Bound states of a network with seven attractive vertices and one lead

The wires are AB, AC, BE, CF, FI of length 1; AD, CG, FG, FH, GL, HJ, HK, JL, KM of length 2. A half-infinite lead starts at G. A continuous ψ has the energy ∫ψ′² + Σαψ(vertex)², with α = −2 at B, D, E, F, H, K and M; α = 0 at A, C and I; α = 2 at G, J and L. Count the levels λ = −κ² below the continuum, and bound them.

Bounds on λ and κ are rounded outwards (lower ones down, upper ones up), and for the supersolution κ coth κℓ is rounded down and κ/sinh κℓ up. Percentages and factors come from the printed bounds, and are rounded up.

For given vertex values, named after the vertices, the least energy is approached with ψ linear on the wires and nearly constant on the leads:

5A²/2 + 5C²/2 − 3D²/2 − E² + F² + 7G²/2 − H²/2 + I² + 3J² − K² + 3L² − 3M²/2 − 2AB − 2AC − AD − 2BE − 2CF − CG − FG − FH − 2FI − GL − HJ − HK − JL − KM
= −(3/2)(D + A/3)² − (E + B)² + (B − A)² + (5/3)(A − 3C/5)² + (I − F)² − (3/2)(M + K/3)² − (5/6)(K + 3H/5)² + (19/10)(C − 10F/19 − 5G/19)² − (10/19)(F + 29G/20 + 19H/20)² + (179/40)(G + 29H/179 − 20L/179)² + (141/895)(H − 895J/282 + 145L/282)² + (797/564)(J − 137L/797)² + (2280/797)L².

With five negative squares, there are exactly five negative levels.

Cutting every wire at its midpoint lowers all levels, and forcing ψ = 0 at a vertex's neighbours raises the lowest. Either way, each attractive vertex is left at the centre of a star, whose κ solves one equation.

vertex | cut star | pinned star
B | κ[2 tanh(κ/2)] = 2, κ ≤ 1.544 | unbound: Σ1/ℓ = 2 ≥ 2
D, M | κ[tanh(κ)] = 2, κ ≤ 2.066 | κ[coth(2κ)] = 2, κ ≥ 1.99
E | κ[tanh(κ/2)] = 2, κ ≤ 2.4 | κ[coth(κ)] = 2, κ ≥ 1.91
F | κ[2 tanh(κ/2) + 2 tanh(κ)] = 2, κ ≤ 0.888 | unbound: Σ1/ℓ = 3 ≥ 2
H | κ[3 tanh(κ)] = 2, κ ≤ 0.92 | κ[3 coth(2κ)] = 2, κ ≥ 0.517
K | κ[2 tanh(κ)] = 2, κ ≤ 1.2 | κ[2 coth(2κ)] = 2, κ ≥ 0.957

So −5.76 ≤ λ₁ ≤ −3.96.

For given vertex values, the least energy plus κ²∫ψ² is a quadratic form. Its matrix Q has the diagonal α + κ×(leads) + Σκ coth κℓ and the off-diagonals −κ/sinh κℓ. At κ = 2.07, (κ coth κℓ, κ/sinh κℓ) is (2.136, 0.531) for ℓ = 1; (2.071, 0.066) for ℓ = 2. Rounded down and applied to (1, 5, 1, 1, 20, 1, 1, 1, 1, 1, 1, 1, 1), Q gives

A: 6.343×1 − 0.531×(5 + 1) − 0.066×1 = 3.091
B: 2.272×5 − 0.531×(1 + 20) = 0.209
C: 6.343×1 − 0.531×(1 + 1) − 0.066×1 = 5.215
D: 0.071×1 − 0.066×1 = 0.005
E: 0.136×20 − 0.531×5 = 0.065
F: 6.414×1 − 0.531×(1 + 1) − 0.066×(1 + 1) = 5.22
G: 10.283×1 − 0.066×(1 + 1 + 1) = 10.085
H: 4.213×1 − 0.066×(1 + 1 + 1) = 4.015
I: 2.136×1 − 0.531×1 = 1.605
J: 6.142×1 − 0.066×(1 + 1) = 6.01
K: 2.142×1 − 0.066×(1 + 1) = 2.01
L: 6.142×1 − 0.066×(1 + 1) = 6.01
M: 0.071×1 − 0.066×1 = 0.005

Such a positive vector with no negative row (a supersolution) makes Q positive semidefinite, so λ₁ ≥ −4.2849. In general Q has one negative pivot for each level below −κ². Take the pivots from A to M.

At κ = 2.061 they are 6.32, 2.21, 6.27, 0.061, 0.00026, 6.33, 10.2, 4.19, 2.08, 6.12, 2.12, 6.12, 0.060, and at 2.06 the negative one is E's −0.00089, so −4.2478 ≤ λ₁ ≤ −4.2436.
At κ = 2.002 they are 6.16, 2.10, 6.11, 0.0024, −0.069, 6.11, 10.0, 4.01, 2.03, 6.01, 2.01, 6.01, 0.00067, and at 2.001 the negative ones are E's −0.071 and M's −0.00034, so −4.0081 ≤ λ₂ ≤ −4.0040.
At κ = 2 they are 6.15, 2.10, 6.10, 0.00044, −0.077, 6.10, 10.0, 4.00, 2.02, 6.00, 2.00, 6.00, −0.0013, and at 1.999 the negative ones are D's −0.00056, E's −0.066 and M's −0.0023, so −4.0000 ≤ λ₃ ≤ −3.9960.
At κ = 0.961 they are 3.58, 0.374, 3.26, −1.04, −2.73, 2.37, 5.89, 0.974, 0.963, 3.92, −0.082, 3.97, 0.015, and at 0.96 the negative ones are D's −1.0, E's −2.7, K's −0.084 and M's −0.010, so −0.9236 ≤ λ₄ ≤ −0.9216.
At κ = 0.577 they are 2.92, −0.090, 3.67, −1.19, 7.27, 1.27, 4.38, −0.022, 4.92, 3.96, −0.118, 3.46, 0.044, and at 0.576 the negative ones are B's −0.091, D's −1.2, H's −0.025, K's −0.13 and M's −0.043, so −0.3330 ≤ λ₅ ≤ −0.3317.

Against those upper bounds, κ² of the deepest cut stars overstates the binding energies by at most 36%, 6.7%, 6.9%, a factor of 2.6 and a factor of 4.4, and the supersolution, with κ set just above the numerical ground state's, overstates the first by at most 0.98%.